The curvature of the energy in N for hard-core bosons on a graph of six sites and ten bonds

The bonds ⟨ij⟩ are 1–2, 1–3, 2–3, 2–4, 2–5, 2–6, 3–4, 3–5, 3–6, 5–6. N bosons, at most one to a site, have H = Σ [V nᵢnⱼ − t(bᵢ†bⱼ + bⱼ†bᵢ)]. With E(N) the lowest eigenvalue, is G = E(N + 1) + E(N − 1) − 2E(N) positive?
  (a) N = 2; t = 1; V = −2
  (b) N = 2; t = 1 on 1–2, 1–3, 2–4, 3–4 and 2 elsewhere; V = 1 on 5–6, −2 on 1–2, 1–3, 2–4, 3–4 and 8 elsewhere

Bounds are rounded outwards (lower ones down, upper ones up). Percentages come from the rounded numbers as printed.

(a) Take N = 1. No off-diagonal element is positive, so by Perron–Frobenius some ground state is nonnegative and has every symmetry. Up to the site permutations (1 4), (2 3) and (5 6), the amplitudes (with their weights) are ψ₁ on 100000 (2), ψ₂ on 010000 (2), ψ₃ on 000010 (2). The weight w counts the configurations that share an amplitude. H is symmetric for the squared norm Σ wψ², and ⟨H⟩ = Σ wψ(Hψ)/Σ wψ². On the amplitudes, H acts as
  (Hψ)₁ = −2ψ₂
  (Hψ)₂ = −2ψ₁ − ψ₂ − 2ψ₃
  (Hψ)₃ = −2ψ₂ − ψ₃
For any positive ψ, the lowest level is a weighted average of the entry-by-entry ratios Hψ/ψ, as the overlap of ψ with that nonnegative ground state shows. So the least ratio is a lower bound (Barta), while ⟨H⟩ is an upper bound. ψ = (21, 38, 29) gives Hψ = (−76, −138, −105), with ratios of about −3.62, −3.63, −3.62. The least gives E(1) ≥ −69/19 ≥ −3.6316, and ⟨H⟩ = (−3192 − 10488 − 6090)/(882 + 2888 + 1682) = −9885/2726 ≤ −3.6261.

Take N = 2. The amplitudes (with their weights) are ψ₁ on 110000 (4), ψ₂ on 100100 (1), ψ₃ on 100010 (4), ψ₄ on 011000 (1), ψ₅ on 010010 (4), ψ₆ on 000011 (1). Now
  (Hψ)₁ = −3ψ₁ − ψ₂ − 2ψ₃ − ψ₄
  (Hψ)₂ = −4ψ₁
  (Hψ)₃ = −2ψ₁ − ψ₃ − 2ψ₅
  (Hψ)₄ = −4ψ₁ − 2ψ₄ − 4ψ₅
  (Hψ)₅ = −2ψ₃ − ψ₄ − 4ψ₅ − ψ₆
  (Hψ)₆ = −4ψ₅ − 2ψ₆
ψ = (16, 9, 13, 31, 24, 19) gives Hψ = (−114, −64, −93, −222, −172, −134), with ratios of about −7.125, −7.11, −7.15, −7.16, −7.17, −7.05. The least gives E(2) ≥ −43/6 ≥ −7.1667, and ⟨H⟩ = (−7296 − 576 − 4836 − 6882 − 16512 − 2546)/(1024 + 81 + 676 + 961 + 2304 + 361) ≤ −7.1477.

Take N = 3. The amplitudes (with their weights) are ψ₁ on 111000 (2), ψ₂ on 110100 (2), ψ₃ on 110010 (8), ψ₄ on 100110 (2), ψ₅ on 100011 (2), ψ₆ on 011010 (2), ψ₇ on 010011 (2). Now
  (Hψ)₁ = −6ψ₁ − 2ψ₂ − 4ψ₃
  (Hψ)₂ = −2ψ₁ − 5ψ₂ − 2ψ₄
  (Hψ)₃ = −ψ₁ − 6ψ₃ − ψ₄ − ψ₅ − ψ₆
  (Hψ)₄ = −2ψ₂ − 4ψ₃ − ψ₄
  (Hψ)₅ = −4ψ₃ − 2ψ₅ − 2ψ₇
  (Hψ)₆ = −4ψ₃ − 7ψ₆ − 2ψ₇
  (Hψ)₇ = −2ψ₅ − 2ψ₆ − 7ψ₇
ψ = (14, 8, 12, 7, 10, 24, 19) gives Hψ = (−148, −82, −127, −71, −106, −254, −201), with ratios of about −10.57, −10.25, −10.58, −10.14, −10.6, −10.58, −10.58. The least gives E(3) ≥ −53/5 = −10.6, and ⟨H⟩ = (−4144 − 1312 − 12192 − 994 − 2120 − 12192 − 7638)/(392 + 128 + 1152 + 98 + 200 + 1152 + 722) ≤ −10.5598.

Hence G ≥ −10.6 − 3.6316 − 2·(−7.1477) = 0.0638 and G ≤ −10.5598 − 3.6261 − 2·(−7.1667) = 0.1475, a range of 78% of the uncertified numerical value 0.108. So G > 0, and at any chemical potential μ strictly between −3.5161 and −3.4523, E − μN is lower at N = 2 than at 1 or 3.

(b) Take N = 1. Up to the site permutations (1 4), (2 3) and (5 6), the amplitudes (with their weights) are ψ₁ on 100000 (2), ψ₂ on 010000 (2), ψ₃ on 000010 (2). Now
  (Hψ)₁ = −2ψ₂
  (Hψ)₂ = −2ψ₁ − 2ψ₂ − 4ψ₃
  (Hψ)₃ = −4ψ₂ − 2ψ₃
ψ = (12, 38, 35) gives Hψ = (−76, −240, −222), with ratios of about −6.33, −6.32, −6.34. The least gives E(1) ≥ −222/35 ≥ −6.3429, and ⟨H⟩ = (−1824 − 18240 − 15540)/(288 + 2888 + 2450) ≤ −6.3284.

Take N = 2. The amplitudes (with their weights) are ψ₁ on 110000 (4), ψ₂ on 100100 (1), ψ₃ on 100010 (4), ψ₄ on 011000 (1), ψ₅ on 010010 (4), ψ₆ on 000011 (1). Now
  (Hψ)₁ = −4ψ₁ − ψ₂ − 4ψ₃ − ψ₄
  (Hψ)₂ = −4ψ₁
  (Hψ)₃ = −4ψ₁ − 2ψ₃ − 2ψ₅
  (Hψ)₄ = −4ψ₁ + 8ψ₄ − 8ψ₅
  (Hψ)₅ = −2ψ₃ − 2ψ₄ + 4ψ₅ − 2ψ₆
  (Hψ)₆ = −8ψ₅ + ψ₆
ψ = (37, 19, 28, 14, 9, 9) gives Hψ = (−293, −148, −222, −108, −66, −63), with ratios of about −7.92, −7.79, −7.93, −7.71, −7.33, −7. The least gives E(2) ≥ −111/14 ≥ −7.9286, and ⟨H⟩ = (−43364 − 2812 − 24864 − 1512 − 2376 − 567)/(5476 + 361 + 3136 + 196 + 324 + 81) ≤ −7.8854.

Take N = 3. The amplitudes (with their weights) are ψ₁ on 111000 (2), ψ₂ on 110100 (2), ψ₃ on 110010 (8), ψ₄ on 100110 (2), ψ₅ on 100011 (2), ψ₆ on 011010 (2), ψ₇ on 010011 (2). Now
  (Hψ)₁ = 4ψ₁ − 2ψ₂ − 8ψ₃
  (Hψ)₂ = −2ψ₁ − 6ψ₂ − 4ψ₄
  (Hψ)₃ = −2ψ₁ + 2ψ₃ − ψ₄ − 2ψ₅ − ψ₆
  (Hψ)₄ = −4ψ₂ − 4ψ₃ − 2ψ₄
  (Hψ)₅ = −8ψ₃ + ψ₅ − 2ψ₇
  (Hψ)₆ = −4ψ₃ + 22ψ₆ − 4ψ₇
  (Hψ)₇ = −2ψ₅ − 4ψ₆ + 15ψ₇
ψ = (9, 37, 5, 24, 5, 1, 1) gives Hψ = (−78, −336, −43, −216, −37, −2, 1), with ratios of about −8.67, −9.08, −8.6, −9, −7.4, −2, 1. The least gives E(3) ≥ −336/37 ≥ −9.0811, and ⟨H⟩ = (−1404 − 24864 − 1720 − 10368 − 370 − 4 + 2)/(162 + 2738 + 200 + 1152 + 50 + 2 + 2) ≤ −8.9939.

Hence G ≥ −9.0811 − 6.3429 − 2·(−7.8854) = 0.3468 and G ≤ −8.9939 − 6.3284 − 2·(−7.9286) = 0.5349, a range of 43% of the numerical value 0.442. So G > 0, and at any chemical potential μ strictly between −1.5425 and −1.1957, E − μN is lower at N = 2 than at 1 or 3.